Choosing moments to bound the energy of a complete bipartite graph of 3 and 4 sites in the Hubbard model

The seven sites have one orbital each, and the 12 bonds are 3–4, 1–4, 1–5, 1–6, 1–7, 2–4, 2–5, 2–6, 2–7, 3–5, 3–6 and 3–7. The Hamiltonian is H = −t Σ hᵢⱼ + U Σ nᵢ↑nᵢ↓, where hᵢⱼ = Σσ (c†ᵢσ cⱼσ + h.c.) hops along a bond. Here t = 1 and U = 2, so energies are in units of t.

E₀ is the lowest energy of this finite lattice model with six electrons. Which of nine families of constraints raise a lower bound on it most cheaply?

Bounds are rounded outwards (lower ones down, upper ones up), and in the table of candidates, shares between 1.5% and 2% are rounded down. Unless stated otherwise, gaps and percentages come from the printed numbers.

The one-electron levels are ±3.464 and 0 (five times), so six free electrons leave an open shell, with four in the five orbitals at 0, at a total of −6.93. With the interaction, the best determinant found, with Sᶻ = 1, gives E₀ ≤ −5.6804, and a Lanczos vector of spin 1 over 1225 determinants gives E₀ ≤ −5.7714. Their difference, 0.0910, serves as the correlation energy.

A ground state makes the matrix ⟨A†B⟩ positive semidefinite for A, B in any list of operators, and has ⟨A†(Σnᵢ − 6)⟩ = 0, so the least ⟨H⟩ under these conditions is a lower bound. The first list has 1, cᵢσ, nᵢ, nᵢ↑nᵢ↓, cᵢ↑cᵢ↓, the spins Sᵢ and their adjoints. Averaging over spin rotations and the 144 permutations of the sites that preserve H leaves 23 unknown moments, and the bound is −6.9283, which up to rounding is no better than dropping the interaction. No state has the optimal moments found. They make site 1 empty, single and double with probabilities p₀ = 0.141, p₁ = 0.859 and p₂ = 0.000, for which Cauchy–Schwarz limits √(⟨h₁₄⟩² + ⟨h₁₅⟩² + ⟨h₁₆⟩² + ⟨h₁₇⟩²) to √(8p₁)(√p₀ + √p₂) = 0.98, yet they have √(0.577² + 0.577² + 0.577² + 0.577²) = 1.15.

At site 4 the equations of motion are
  [c₄↑, H] = −c₁↑ − c₂↑ − c₃↑ + 2n₄↓c₄↑,
  [n₄↓c₄↑, H] = 2n₄↓c₄↑ − (n₄↓c₁↑ − S⁻₄c₁↓ + c†₁↓c₄↑c₄↓) − (n₄↓c₂↑ − S⁻₄c₂↓ + c†₂↓c₄↑c₄↓) − (n₄↓c₃↑ − S⁻₄c₃↓ + c†₃↓c₄↑c₄↓).
They suggest some of these nine candidates, each taken together with adjoints, spin-rotated images and i ↔ j:
- Hubbard operators: nᵢ↓cᵢ↑ on the 7 sites
- bond hops: c†ᵢσ cⱼσ′ on the 12 bonds
- spin-dressed electrons: Sᶻᵢcⱼ↑ + S⁻ᵢcⱼ↓ on the 12 bonds
- charge-dressed electrons: nᵢcⱼ↑ on the 12 bonds
- spin-3/2 operators: S⁺ᵢcⱼ↓ on the 12 bonds
- exchange operators: Sᵢ·Sⱼ on the 12 bonds
- distant spin dressings: Sᶻᵢcₖ↑ + S⁻ᵢcₖ↓ on the 9 pairs i, k two bonds apart
- distant hops: c†ᵢσ cₖσ′ on the 9 pairs i, k two bonds apart
- two-site density matrices: ρ ⪰ 0 on the 12 bonds

Each round tries every candidate left. The table gives the share of the remaining gap that it closes, and in brackets the moments that it adds. Of those that close at least 2% and a third of the round's largest share, the best per added moment is kept. A row ends when its family is kept. Nothing tried in round 5 reaches 2%, so we stop there. Figures for sets whose bounds aren't printed use unrounded values.

candidate | round 1 | round 2 | round 3 | round 4 | round 5
Hubbard operators | 33% (7)
bond hops | 0% (17) | 0% (15) | 0% (13) | 0% (9) | 0.4% (5)
spin-dressed electrons | 0% (16) | 59% (17) | 55% (21)
charge-dressed electrons | 0% (16) | 7% (17) | 3% (25) | 9% (23)
spin-3/2 operators | 0% (15) | 0% (13) | 0% (9) | 1.9% (0) | 0.4% (0)
exchange operators | 0% (7) | 0% (7) | 0% (7) | 0.1% (5) | 1% (5)
distant spin dressings | 0% (16) | 65% (14)
distant hops | 0% (19) | 14% (17) | 19% (13) | 0% (9) | 0% (7)
two-site density matrices | 4% (3) | 12% (0) | <0.1% (0) | 0.1% (0) | 0% (0)

round | added | moments | largest block | seconds for the kept set | E₀ ≥ | gap/correlation energy
1 | Hubbard operators | 30 | 6 | 0.05 | −6.5435 | 848%
2 | distant spin dressings | 44 | 12 | 0.08 | −6.0434 | 299%
3 | spin-dressed electrons | 65 | 16 | 0.1 | −5.8951 | 136%
4 | charge-dressed electrons | 88 | 20 | 0.1 | −5.8838 | 124%

The distant spin dressings work together with the Hubbard operators: they raise the bound by under 0.001 in round 1, but by 0.5001 in round 2. Once the spin-dressed electrons are in, the gain from distant hops falls from 0.051 to under 0.001. Leaving one family out of the final set multiplies its gap by 10 (Hubbard operators), 2.6 (distant spin dressings), 2.3 (spin-dressed electrons) and 1.10 (charge-dressed electrons).

Here are some uncertified moments of the optima found, beside the symmetry-averaged trial state's. Spin correlations are left out where the energy needn't fix them yet.

moment | round 1 | round 2 | round 4 | trial state
⟨n₁⟩ | 0.761 | 0.827 | 0.827 | 0.688
⟨n₄⟩ | 0.929 | 0.880 | 0.880 | 0.984
⟨n₁↑n₁↓⟩ | 0.026 | 0.057 | 0.062 | 0.053
⟨n₄↑n₄↓⟩ | 0.025 | 0.048 | 0.055 | 0.081
⟨h₁₄⟩ | 0.575 | 0.564 | 0.558 | 0.561
⟨S₁·S₄⟩ | – | – | −0.066 | −0.156

The mean occupations per one-electron orbital, each rounded on its own, are:

level | round 1 | round 2 | round 4 | trial state
−3.464 | 1.992 | 1.956 | 1.939 | 1.963
0.000 | 0.802 | 0.808 | 0.811 | 0.803
3.464 | 0.000 | 0.002 | 0.006 | 0.019

With the multipliers checked in interval arithmetic, the families kept give −5.8838 ≤ E₀ ≤ −5.7714. For other values of U, here is the bracket with the first list and Hubbard operators, and the share of it that one more family closes.

U | −8 | −2 | 1 | 4 | 8 | 16
E₀ ≤ | −27.005 | −11.457 | −6.298 | −4.963 | −4.131 | −3.553
E₀ ≥ | −27.905 | −11.987 | −6.729 | −6.214 | −5.703 | −5.106
bond hops | 0% | 0% | 0% | 0% | 0% | 0%
spin-dressed electrons | 4% | 2% | 63% | 51% | 46% | 44%
charge-dressed electrons | 25% | 20% | 7% | 6% | 5% | 4%
spin-3/2 operators | 0% | 0% | 0% | 0% | 0% | 0%
exchange operators | 0% | 0% | 0% | 0% | 0% | 0%
distant spin dressings | 23% | 36% | 66% | 60% | 55% | 44%
distant hops | 0% | 0% | 15% | 14% | 13% | 11%
two-site density matrices | 0% | 0% | 12% | 12% | 13% | 12%